Sturmian bounds for He₂H₃⁶⁺ as a piece of the body-centred cubic lattice

Nuclei 1–5, of charges 2, 1, 1, 1, 2, are fixed at (0,0,0), (0,0,2), (0,2,2), (1,1,1) and (2,2,2), in units of 1/√3. An electron in ℝ³, at distances r₁, …, r₅ from them, has H = −½Δ − 2/r₁ − 1/r₂ − 1/r₃ − 1/r₄ − 2/r₅ in atomic units. We enclose its ground energy E.

Bounds are rounded outwards (lower ones down, upper ones up), and the ratios Mv/v up for E's lower bound and down for its upper one. Gaps and percentages of −E come from the printed bounds.

The point group C₂ makes the sites within {1,5} and {2,3} equivalent. The table gives the distances Rᵢⱼ, the potential of the other charges Zⱼ, and ⟨H⟩ (rounded up) in each nucleus's own 1s orbital. Distances, overlaps and matrices are shown rounded, but used unrounded.
site | to 1 | to 2 | to 3 | to 4 | to 5 | Σ Zⱼ/Rᵢⱼ | 1s energy
1 | 0 | 1.15 | 1.63 | 1 | 2 | 3.48 | −5.38
2 | 1.15 | 0 | 1.15 | 1 | 1.63 | 4.82 | −4.37
4 | 1 | 1 | 1 | 0 | 1 | 6.00 | −4.87
Site 1 gives E ≤ −5.38, and merging all 7 units of charge gives E ≥ −24.5.

In the inner product of −½Δ + k²/2, k/rᵢ = Σₙ Pᵢₙ/n, where Pᵢₙ projects on the n² Sturmians of shell n about site i (hydrogen orbitals, all with exponent k). So H ≥ −k²/2 exactly when K = Σ ZᵢPᵢₙ/n is at most k (Birman–Schwinger). Past shell N, replacing 1/n by 1/(N+1) raises K and gives a lower bound on E, while replacing it by 0 gives an upper bound. As Σₙ Pᵢₙ = 1, either leaves a finite matrix.

For N = 1, K ≤ 3.5 + ½Σ ZᵢPᵢ₁, and that sum's nonzero eigenvalues are those of Mᵢⱼ = S(Rᵢⱼ)Zⱼ, with the overlap S(R) = (1+kR)e^(−kR). For a positive v, the top one lies between the least and greatest (Mv)ᵢ/vᵢ (Collatz–Wielandt). At k = 4.6, S(1) = 0.056, S(1.15) = 0.031, S(1.63) = 0.0047 and S(2) = 0.0010. Here are M, with its columns summed over equivalent sites, and a v:
M | 1,5 | 2,3 | 4 | v | Mv/v
1 | 2.002 | 0.036 | 0.056 | 1 | 2.095
2 | 0.072 | 1.031 | 0.056 | 1 | 1.160
4 | 0.225 | 0.113 | 1 | 1 | 1.338
So K ≤ 3.5 + 2.095/2 ≤ 4.6, and E ≥ −10.58.
For the upper bound, K ≥ Σ ZᵢPᵢ₁. At k = 2.5, S(1) = 0.287, S(1.15) = 0.217, S(1.63) = 0.086 and S(2) = 0.040. Here are M, with its columns summed over equivalent sites, and a v:
M | 1,5 | 2,3 | 4 | v | Mv/v
1 | 2.081 | 0.302 | 0.287 | 3 | 2.569
2 | 0.605 | 1.217 | 0.287 | 2 | 2.554
4 | 1.149 | 0.575 | 1 | 3 | 2.532
So K reaches 2.532 ≥ 2.5, and E ≤ −3.125.

More shells, with k tuned, give these bounds in interval arithmetic. Only functions invariant under C₂ are needed, as the ground state is positive.
N | functions | tail 7/(N+1) | lower | upper | gap/(−E) | time
1 | 3 | 7/2 | −10.2 | −3.2 | 111% | 20 ms
2 | 13 | 7/3 | −7.17 | −4.68 | 40% | 20 ms
3 | 36 | 7/4 | −6.52 | −5.74 | 12% | 20 ms
4 | 76 | 7/5 | −6.38 | −6.12 | 4.1% | 30 ms
6 | 229 | 1 | −6.316 | −6.244 | 1.1% | 90 ms
8 | 512 | 7/9 | −6.301 | −6.266 | 0.56% | 0.4 s
12 | 1628 | 7/13 | −6.292 | −6.279 | 0.21% | 5.0 s
From N = 8 to 12 the gap falls like N^−2.4. The upper bound passes site 1's −5.38 by N = 3. An uncertified Ritz calculation in 269 Gaussians gives −6.287.

A cut only misprices the weight beyond it. Here, uncertified, are the N = 12 trial state's weights ⟨Pᵢₙ⟩ in percent, the Gaussians' ⟨1/rᵢ⟩ = −∂E/∂Zᵢ, and the same derivative of the N = 2 lower bound.
site | n=1 | 2 | 3 | 4 | 5 | n>5 | ⟨1/rᵢ⟩ | at N=2
1 | 22.7 | 24.2 | 26.1 | 16.2 | 5.5 | 5.3 | 1.13 | 2.02
2 | 13.2 | 34.2 | 34.4 | 10.4 | 3.4 | 4.4 | 1.04 | 1.22
4 | 41.1 | 38.9 | 15.1 | 0.9 | 2.0 | 2.0 | 1.52 | 1.49
So ⟨−½Δ⟩ ≈ −6.287 + 4×1.13 + 2×1.04 + 1.52 ≈ 1.8. Cutting only some sites from 8 shells to 2 drops the lower bound from −6.301 to −6.685 for {1,5} (6.1% of −E), −6.447 for {2,3} (2.3%) and −6.325 for {4} (0.38%).

Taking one nucleus away, with the others fixed, releases its repulsion less the rise in E:
removed | N | new E | repulsion lost | net energy released
1 | 8 | [−4.769, −4.745] | [6.956, 6.957] | [5.409, 5.447]
2 | 10 | [−5.360, −5.338] | [4.822, 4.823] | [3.868, 3.904]
4 | 11 | [−4.948, −4.928] | 6 | [4.636, 4.669]
Losing nucleus 1 provably releases most among these.